A ladder of bounds on the lowest ¹Σ⁺, ³Σ⁺ and ³Π levels of BeLiH⁶⁺ (line, R = 0.6 bohr)

Two electrons move in the continuum around fixed nuclei: Li, Be and H lie on a line in that order, with spacing R, where R = 0.6. In atomic units Ĥ = h₁ + h₂ + 1/r₁₂, with h = −∇²/2 − 3/r_Li − 4/r_Be − 1/r_H. Energies omit the nuclear repulsion, 4/0.6 + 12/0.6 + 3/1.2 ≈ 29.167. The point group is C∞v, of whose rotations about the z axis only multiples of 45° are used to sort the states. In each of the sectors ¹Σ⁺ (totally symmetric), ³Σ⁺ and ³Π (transforming like x), the levels are E₀ ≤ E₁ ≤ …, with each multiplet counted once. Enclose E₀.

Bounds are rounded outwards (lower ones and ρ down, upper ones up). Percentage gaps come from the printed numbers.

The simplest bound unites the centres. With the hydrogen-like g_A = −∇²/2 − 8/r_A, h = (3/8)g_Li + (1/2)g_Be + (1/8)g_H, so dropping the repulsion and filling each g's shells gives at least −64 for singlets (1s²) and −40 for triplets (1s 2s). The states of h below −1.56 are counted by the eigenvalues above 1 of its Birman–Schwinger kernel. Expanding that in 1950 Sturmians, with a bound on the rest, shows that eigenvalue number 31 is at most 0.942, so there are only 30: 10×σ + 6×π + 3×δ + φ. Gaussian orbitals |i⟩ approximate those, and 3×σ + 2×π more allow for correlation. Bounds on their residuals prove h ≥ Σ eᵢ|i⟩⟨i| − 1.56(1 − P), where P projects on all 37. These are the main ones used below, with their radius about the centre of charge, their mean inverse distance from each kind of centre (which shows where they sit) and their e:

orbital | √⟨r²⟩ | ⟨1/r_Li⟩ | ⟨1/r_Be⟩ | ⟨1/r_H⟩ | e
1σ | 0.423 | 2.14 | 3.85 | 1.45 | −14.976
2σ | 0.669 | 2.89 | 2.05 | 1.29 | −9.321
1π | 0.887 | 1.28 | 1.45 | 1.02 | −6.204
3σ | 1.13 | 0.97 | 1.50 | 1.47 | −5.640
4σ | 1.3 | 1.15 | 0.97 | 1.15 | −4.121
5σ | 1.6 | 0.98 | 0.88 | 0.68 | −3.671
2π | 1.4 | 0.90 | 0.88 | 0.87 | −3.594
3π | 2.0 | 0.67 | 0.73 | 0.59 | −3.021
4π | 2.3 | 0.52 | 0.52 | 0.54 | −2.048

¹Σ⁺ has 13·14/2 (σ⊗σ) + 8·9/2 (π⊗π) + 3·4/2 (δ⊗δ) + 1·2/2 (φ⊗φ) = 134 configurations. ³Σ⁺ has 13·12/2 (σ⊗σ) + 8·7/2 (π⊗π) + 3·2/2 (δ⊗δ) = 109 configurations. ³Π has 13·8 (σ⊗π) + 8·3 (π⊗δ) + 3·1 (δ⊗φ) = 131 configurations. Without repulsion a configuration has its bare energy, the sum of its e. A state with an electron outside P is only known to lie above −14.976 − 1.56 = −16.536, a ceiling on every bound from these orbitals. Bazley's projection restores part of the repulsion: by Cauchy–Schwarz, 1/r₁₂ is at least the operator that is (Q r₁₂ Q)⁻¹ on a set Q of configurations and 0 elsewhere, so that replacement lowers every level.

Alone in Q, a configuration is lifted by 1/⟨r₁₂⟩, which is less than its true ⟨1/r₁₂⟩, while the others stay at their bare energies. The lowest few are:

sector | configuration | bare | ⟨r₁₂⟩ | bare + 1/⟨r₁₂⟩ | ⟨1/r₁₂⟩
¹Σ⁺ | (1σ)² | −14.976 − 14.976 = −29.952 | 0.5391 | −28.10 | 2.48
¹Σ⁺ | 1σ 2σ | −14.976 − 9.321 = −24.297 | 0.6270 | −22.70 | 2.18
¹Σ⁺ | 1σ 3σ | −14.976 − 5.640 = −20.616 | 1.090 | −19.70 | 1.33
¹Σ⁺ | 1σ 4σ | −14.976 − 4.121 = −19.097 | 1.272 | −18.31 | 0.998
³Σ⁺ | 1σ 2σ | −14.976 − 9.321 = −24.297 | 0.8387 | −23.10 | 1.38
³Σ⁺ | 1σ 3σ | −14.976 − 5.640 = −20.616 | 1.123 | −19.73 | 1.04
³Σ⁺ | 1σ 4σ | −14.976 − 4.121 = −19.097 | 1.279 | −18.32 | 0.933
³Σ⁺ | 1σ 5σ | −14.976 − 3.671 = −18.647 | 1.558 | −18.01 | 0.780
³Π | 1σ 1π | −14.976 − 6.204 = −21.180 | 0.9549 | −20.13 | 1.23
³Π | 1σ 2π | −14.976 − 3.594 = −18.570 | 1.372 | −17.84 | 0.860
³Π | 1σ 3π | −14.976 − 3.021 = −17.997 | 1.895 | −17.47 | 0.663
³Π | 1σ 4π | −14.976 − 2.048 = −17.024 | 2.223 | −16.57 | 0.516

With Q made of all configurations of the lowest orbitals (29 s in all), each sector's first two levels are bounded as follows:

orbitals | size of Q in ¹Σ⁺ | E₀ ≥ | E₁ ≥ | size of Q in ³Σ⁺ | E₀ ≥ | E₁ ≥ | size of Q in ³Π | E₀ ≥ | E₁ ≥
1 | 1 | −28.098 | −24.297 | 0 | −24.297 | −20.616 | 0 | −21.180 | −18.570
2 | 3 | −28.042 | −22.669 | 1 | −23.105 | −20.616 | 0 | −21.180 | −18.570
4 | 4 | −28.027 | −22.668 | 1 | −23.105 | −20.616 | 2 | −20.133 | −18.570
5 | 7 | −27.964 | −22.666 | 3 | −23.077 | −19.722 | 3 | −20.120 | −18.570
7 | 16 | −27.955 | −22.601 | 10 | −23.055 | −19.713 | 5 | −20.119 | −18.570
13 | 22 | −27.949 | −22.596 | 13 | −23.053 | −19.711 | 18 | −20.080 | −17.836
18 | 47 | −27.934 | −22.587 | 34 | −23.046 | −19.685 | 36 | −20.078 | −17.833
30 | 83 | −27.923 | −22.573 | 63 | −23.040 | −19.677 | 81 | −20.066 | −17.809
33 | 101 | −27.916 | −22.524 | 79 | −23.030 | −19.672 | 101 | −20.062 | −17.781
37 | 134 | −27.761 | −22.392 | 109 | −22.972 | −19.625 | 131 | −20.014 | −17.778

For a normalized ψ of K symmetrized correlated Gaussians, λ = ⟨Ĥ⟩ is an upper bound and r = (Ĥ − λ)ψ is the residual. If λ < ρ ≤ E₁, then (Ĥ − E₀)(Ĥ − ρ) ≥ 0, which gives Temple's E₀ ≥ λ − ‖r‖²/(ρ − λ). Even with half its kinetic energy, h is certified to stay above −24. So with T the electrons' kinetic energy and any s > 0, Ĥ + c ≥ (T + s)/2 for c = 48 + s/2. Dividing the product by Ĥ + c discounts the residual's short wavelengths, and gives the weighted bound E₀ ≥ λ − μ(ρ + c)/(ρ − λ) for a certified μ ≥ 2⟨r|(T + s)⁻¹|r⟩. Both norms are rounded up far enough to cover the rounding of λ.

¹Σ⁺ has ρ = −22.392, s = 10 and c = 53:

K | λ | ‖r‖² | μ | Temple's bound | weighted bound | seconds
4 | −27.314 | 93.9 | 0.500 | −46.4 | −30.424 | 0.1
8 | −27.511 | 66.6 | 0.169 | −40.6 | −28.522 | 0.3
16 | −27.567 | 36.0 | 0.0468 | −34.53 | −27.844 | 0.6
32 | −27.5864 | 16.4 | 0.00712 | −30.75 | −27.6284 | 1.3
64 | −27.58890 | 6.44 | 0.000870 | −28.83 | −27.59403 | 3.6
128 | −27.589184 | 2.77 | 6.17×10⁻⁵ | −28.123 | −27.589548 | 10
256 | −27.5892049 | 1.23 | 5.61×10⁻⁶ | −27.826 | −27.5892380 | 39

In the last row ρ − λ = 5.1972049, so the weighted bound subtracts 5.61×10⁻⁶·30.608/5.1972049 ≤ 0.0000331.

³Σ⁺ has ρ = −19.625, s = 10 and c = 53:

K | λ | ‖r‖² | μ | Temple's bound | weighted bound | seconds
4 | −22.498 | 108 | 0.784 | −60.1 | −31.606 | 0.1
8 | −22.788 | 73.9 | 0.298 | −46.2 | −25.933 | 0.3
16 | −22.911 | 45.4 | 0.0681 | −36.8 | −23.603 | 0.7
32 | −22.936 | 17.7 | 0.0106 | −28.29 | −23.043 | 1.4
64 | −22.9408 | 9.91 | 0.00123 | −25.93 | −22.9532 | 3.7
128 | −22.94129 | 3.36 | 0.000101 | −23.96 | −22.94231 | 11
256 | −22.941327 | 1.28 | 1.12×10⁻⁵ | −23.328 | −22.941440 | 38

In the last row ρ − λ = 3.316327, so the weighted bound subtracts 1.12×10⁻⁵·33.375/3.316327 ≤ 0.000113.

³Π has ρ = −17.778, s = 10 and c = 53 (its Gaussians also reach ³Φ, which Bazley's bound puts above −16.536):

K | λ | ‖r‖² | μ | Temple's bound | weighted bound | seconds
4 | −19.750 | 60.6 | 0.384 | −50.5 | −26.609 | 0.2
8 | −19.920 | 33.7 | 0.103 | −35.7 | −21.614 | 0.5
16 | −19.970 | 21.9 | 0.0253 | −29.97 | −20.377 | 1.0
32 | −19.9806 | 11.2 | 0.00434 | −25.07 | −20.0501 | 2.3
64 | −19.9821 | 5.24 | 0.00101 | −22.36 | −19.9983 | 5.6
128 | −19.98251 | 2.52 | 0.000174 | −21.13 | −19.98530 | 17
256 | −19.982564 | 1.06 | 4.40×10⁻⁵ | −20.464 | −19.983267 | 62

In the last row ρ − λ = 2.204564, so the weighted bound subtracts 4.40×10⁻⁵·35.222/2.204564 ≤ 0.000703.

Here are the lower bounds together. In brackets is each one's gap to the best upper bound, relative to the ionization energy (the ion's ground energy, from a separate trial function, less this level's upper bound: −14.972 + 27.589 = 12.617 for ¹Σ⁺, −14.972 + 22.941 = 7.969 for ³Σ⁺, −14.972 + 19.982 = 5.010 for ³Π).

method | ¹Σ⁺ | ³Σ⁺ | ³Π
united centres | −64 (289%) | −40 (214%) | −40 (400%)
bare | −29.952 (19%) | −24.297 (17%) | −21.180 (24%)
Bazley, one configuration | −28.098 (4.0%) | −23.105 (2.1%) | −20.133 (3.0%)
Bazley, 37 orbitals | −27.761 (1.4%) | −22.972 (0.38%) | −20.014 (0.63%)
Temple | −27.826 (1.9%) | −23.328 (4.9%) | −20.464 (9.6%)
weighted | −27.5892380 (0.00026%) | −22.941440 (0.0014%) | −19.983267 (0.014%)
E₀ ∈ | [−27.5892380, −27.5892049] | [−22.941440, −22.941327] | [−19.983267, −19.982564]

³Σ⁺ − ¹Σ⁺ is in [4.6477649, 4.6479110], and the first row whose bound on ³Σ⁺ proves that order is "bare". ³Π − ¹Σ⁺ is in [7.6059379, 7.6066740], and the first row whose bound on ³Π proves that order is "bare". Adding at least 29.166 for the centres puts ¹Σ⁺ above 1.576, at least 15.173 above separated ground-state Be²⁺ + Li³⁺ + H⁺ (at most −(4 − 5/16)² ≤ −13.597, by a screened 1s² trial function). Adding at least 29.166 for the centres puts ³Σ⁺ above 6.224, at least 18.724 above separated ground-state Be³⁺ + Li²⁺ + H⁺ (−8 − 9/2 = −12.5). The lowest triplet is ³Σ⁺, as the same methods give ³Π ≥ −19.983267, ³Δ ≥ −17.537 and at least −16.536 in every other sector. The last trial functions have these means, which are not bounds (Σ runs over the electrons, and equivalent centres are averaged):

state | kinetic energy | r₁₂ | 1/r₁₂ | Σ1/r_Li | Σ1/r_Be | Σ1/r_H
¹Σ⁺ | 14.919 | 0.590 | 2.231 | 4.358 | 7.204 | 2.850
³Σ⁺ | 16.304 | 0.870 | 1.323 | 4.928 | 5.760 | 2.744
³Π | 11.876 | 1.02 | 1.151 | 3.348 | 5.134 | 2.431